A sum of squares for eight Majorana fermions with eight couplings

The γᵢ are Hermitian, with γᵢγⱼ + γⱼγᵢ = 2δᵢⱼ, and act on 16 states, of both fermion parities. A string is a Hermitian product such as iγ₁γ₂, and squares to 1. Enclose the lowest eigenvalue E₀ of
  (a) H = iγ₅γ₇ + 2γ₁γ₃γ₅γ₈ + 2γ₁γ₄γ₅γ₆ − γ₁γ₄γ₅γ₈ + 4γ₁γ₄γ₆γ₇ + 3γ₂γ₄γ₅γ₇ + 2γ₂γ₄γ₆γ₈ + 2γ₃γ₄γ₅γ₇
  (b) H = iγ₅γ₇ + γ₁γ₃γ₅γ₈ + γ₁γ₄γ₅γ₆ − γ₁γ₄γ₅γ₈ + γ₁γ₄γ₆γ₇ − γ₂γ₄γ₅γ₇ + γ₂γ₄γ₆γ₈ + γ₃γ₄γ₅γ₇

Bounds are rounded outwards (lower ones down, upper ones up). Unless stated otherwise, percentages come from the rounded numbers as printed.

(a) Giving each term its own lowest eigenvalue, E₀ ≥ −17. The aim is to write the energy as a constant plus squares A†A, whose means cannot be negative. Take
  A₁ = γ₂γ₄γ₅γ₇ + 3γ₂γ₄γ₆γ₈ − 3γ₃γ₄γ₅γ₇ − 4γ₃γ₄γ₆γ₈ + 8γ₂γ₃γ₅γ₆γ₇γ₈
    A₁†A₁ = 99 + 30γ₅γ₆γ₇γ₈ + 16γ₃γ₄γ₆γ₈ + 48γ₃γ₄γ₅γ₇ + 48γ₂γ₄γ₆γ₈ + 64γ₂γ₄γ₅γ₇
  A₂ = 2 + 6γ₁γ₃γ₅γ₈ − γ₃γ₄ + iγ₁γ₃γ₇γ₈ − 2γ₃γ₄γ₆γ₈ − 4γ₃γ₄γ₅γ₆γ₇γ₈
    A₂†A₂ = 62 + 24γ₁γ₃γ₅γ₈ − 8γ₃γ₄γ₆γ₈ − 12γ₁γ₄γ₅γ₈ + 12iγ₅γ₇ + 24γ₁γ₄γ₅γ₆ + 48γ₁γ₄γ₆γ₇ + 8γ₅γ₆γ₇γ₈
Let W = A₁†A₁ + 2A₂†A₂, and compare it with the energy term by term:
operator | coefficient in W | in 24H
iγ₅γ₇ | 2·12 = 24 | 24
γ₁γ₃γ₅γ₈ | 2·24 = 48 | 48
γ₁γ₄γ₅γ₆ | 2·24 = 48 | 48
γ₁γ₄γ₅γ₈ | 2·(−12) = −24 | −24
γ₁γ₄γ₆γ₇ | 2·48 = 96 | 96
γ₂γ₄γ₅γ₇ | 64 | 72
γ₂γ₄γ₆γ₈ | 48 | 48
γ₃γ₄γ₅γ₇ | 48 | 48
γ₅γ₆γ₇γ₈ | 30 + 2·8 = 46 | 0
γ₃γ₄γ₆γ₈ | 16 + 2·(−8) = 0 | 0
1 | 99 + 2·62 = 223 | 0
So 24H = W − 223 + 8γ₂γ₄γ₅γ₇ − 46γ₅γ₆γ₇γ₈. As ⟨W⟩ ≥ 0 and no string's mean exceeds 1 in size, E₀ ≥ (−223 − 8 − 46)/24 = −277/24 ≥ −11.5417.

For an upper bound, start from the uniform mixture with γ₂γ₄γ₅γ₇ = γ₁γ₄γ₆γ₇ = γ₂γ₄γ₆γ₈ = −1. With c = cos θ and s = sin θ, U = exp(iθG/2) has U†PU = cP + i·sPG if P anticommutes with G. Apply U in turn for
  G = iγ₂γ₃, c₁ = 12/13, s₁ = 5/13
  G = iγ₅γ₇, c₂ = 15/17, s₂ = 8/17
  G = iγ₁γ₂γ₃γ₄γ₅γ₆, c₃ = 40/41, s₃ = −9/41
Only products of the fixed strings have nonzero means in the starting state, so ⟨iγ₅γ₇⟩ = 0, ⟨γ₁γ₃γ₅γ₈⟩ = −s₁s₂c₃ + c₁s₃ = −3436/9061, ⟨γ₁γ₄γ₅γ₆⟩ = −s₂ = −8/17, ⟨γ₁γ₄γ₅γ₈⟩ = c₂c₃ = 600/697, ⟨γ₁γ₄γ₆γ₇⟩ = −c₂c₃ = −600/697, ⟨γ₂γ₄γ₅γ₇⟩ = ⟨γ₂γ₄γ₆γ₈⟩ = −c₁c₃ − s₁s₂s₃ = −600/697, ⟨γ₃γ₄γ₅γ₇⟩ = −s₁c₃ + c₁s₂s₃ = −8/17. This gives ⟨H⟩ = 2·(−3436/9061) + 2·(−8/17) − 600/697 + 4·(−600/697) + 3·(−600/697) + 2·(−600/697) + 2·(−8/17) ≤ −11.2490.

Hence −11.5417 ≤ E₀ ≤ −11.2490, a gap of 2.6% of the trial energy's depth below the spectrum's mean (at 0). Numerically (uncertified) E₀ ≈ −11.3506, so the lower bound has 65% of the slack. Of the unrounded lower bound's slack in the ground state, in shares rounded to add up, the squares in turn hold 28%, 48%, and the leftover terms 24%.

(b) Term by term, E₀ ≥ −8. Take
  A₁ = 4 + 10γ₁γ₃γ₅γ₈ + 4γ₁γ₄γ₅γ₆ − 7γ₃γ₄ + 3γ₅γ₇ + 3γ₆γ₈ + 3iγ₁γ₄γ₆γ₇ + 7iγ₁γ₃γ₇γ₈ − 4γ₃γ₄γ₆γ₈ − 7γ₃γ₄γ₅γ₆γ₇γ₈
    A₁†A₁ = 322 + 112γ₁γ₃γ₅γ₈ + 112γ₁γ₄γ₅γ₆ + 116iγ₅γ₇ + 116γ₁γ₄γ₆γ₇ + 4γ₁γ₃γ₇γ₈ + 14γ₃γ₄γ₆γ₈ − 4iγ₃γ₄γ₅γ₆γ₇γ₈ − 116γ₁γ₄γ₅γ₈ − 4γ₁γ₃γ₅γ₆ + 84γ₃γ₄γ₅γ₇ + 116γ₅γ₆γ₇γ₈
  A₂ = 8γ₁γ₄γ₅γ₆ − 10γ₁γ₂γ₆γ₇ − 5γ₁γ₂γ₅γ₈ + 8γ₁γ₄γ₇γ₈ − 3γ₁γ₂γ₃γ₄γ₅γ₆
    A₂†A₂ = 262 − 240γ₂γ₄γ₅γ₇ + 240γ₂γ₄γ₆γ₈ − 228γ₅γ₆γ₇γ₈ + 60γ₃γ₄γ₅γ₇ − 30γ₃γ₄γ₆γ₈
Let W = 2A₁†A₁ + A₂†A₂:
operator | in W | in 240H
iγ₅γ₇ | 2·116 = 232 | 240
γ₁γ₃γ₅γ₈ | 2·112 = 224 | 240
γ₁γ₄γ₅γ₆ | 2·112 = 224 | 240
γ₁γ₄γ₅γ₈ | 2·(−116) = −232 | −240
γ₁γ₄γ₆γ₇ | 2·116 = 232 | 240
γ₂γ₄γ₅γ₇ | −240 | −240
γ₂γ₄γ₆γ₈ | 240 | 240
γ₃γ₄γ₅γ₇ | 2·84 + 60 = 228 | 240
γ₁γ₃γ₇γ₈ | 2·4 = 8 | 0
γ₃γ₄γ₆γ₈ | 2·14 − 30 = −2 | 0
iγ₃γ₄γ₅γ₆γ₇γ₈ | 2·(−4) = −8 | 0
γ₁γ₃γ₅γ₆ | 2·(−4) = −8 | 0
γ₅γ₆γ₇γ₈ | 2·116 − 228 = 4 | 0
1 | 2·322 + 262 = 906 | 0
So 240H = W − 906 + 8iγ₅γ₇ + 16γ₁γ₃γ₅γ₈ + 16γ₁γ₄γ₅γ₆ − 8γ₁γ₄γ₅γ₈ + 8γ₁γ₄γ₆γ₇ + 12γ₃γ₄γ₅γ₇ − 8γ₁γ₃γ₇γ₈ + 2γ₃γ₄γ₆γ₈ + 8iγ₃γ₄γ₅γ₆γ₇γ₈ + 8γ₁γ₃γ₅γ₆ − 4γ₅γ₆γ₇γ₈. Thus E₀ ≥ (−906 − 8 − 16 − 16 − 8 − 8 − 12 − 8 − 2 − 8 − 8 − 4)/240 = −251/60 ≥ −4.1834.

For an upper bound, start from the uniform mixture with γ₁γ₄γ₅γ₆ = γ₃γ₄γ₅γ₇ = γ₁γ₃γ₅γ₈ = −1. Apply U in turn for
  G = iγ₆γ₈, c₁ = 21/29, s₁ = −20/29
  G = γ₁γ₃γ₇γ₈, c₂ = 15/17, s₂ = −8/17
Then ⟨iγ₅γ₇⟩ = c₁s₂ = −168/493, ⟨γ₁γ₃γ₅γ₈⟩ = ⟨γ₁γ₄γ₅γ₆⟩ = −c₁c₂ = −315/493, ⟨γ₁γ₄γ₅γ₈⟩ = −s₁ = 20/29, ⟨γ₁γ₄γ₆γ₇⟩ = s₁ = −20/29, ⟨γ₂γ₄γ₅γ₇⟩ = ⟨γ₂γ₄γ₆γ₈⟩ = 0, ⟨γ₃γ₄γ₅γ₇⟩ = −1. This gives ⟨H⟩ = −168/493 − 315/493 − 315/493 − 20/29 − 20/29 − 1 = −1971/493 ≤ −3.9979.

Hence −4.1834 ≤ E₀ ≤ −3.9979, a gap of 4.6% of the trial energy's depth below the spectrum's mean (at 0). Numerically E₀ ≈ −4.0000, so the lower bound has 99% of the slack. The squares hold 18%, 9%, and the leftover terms 73%.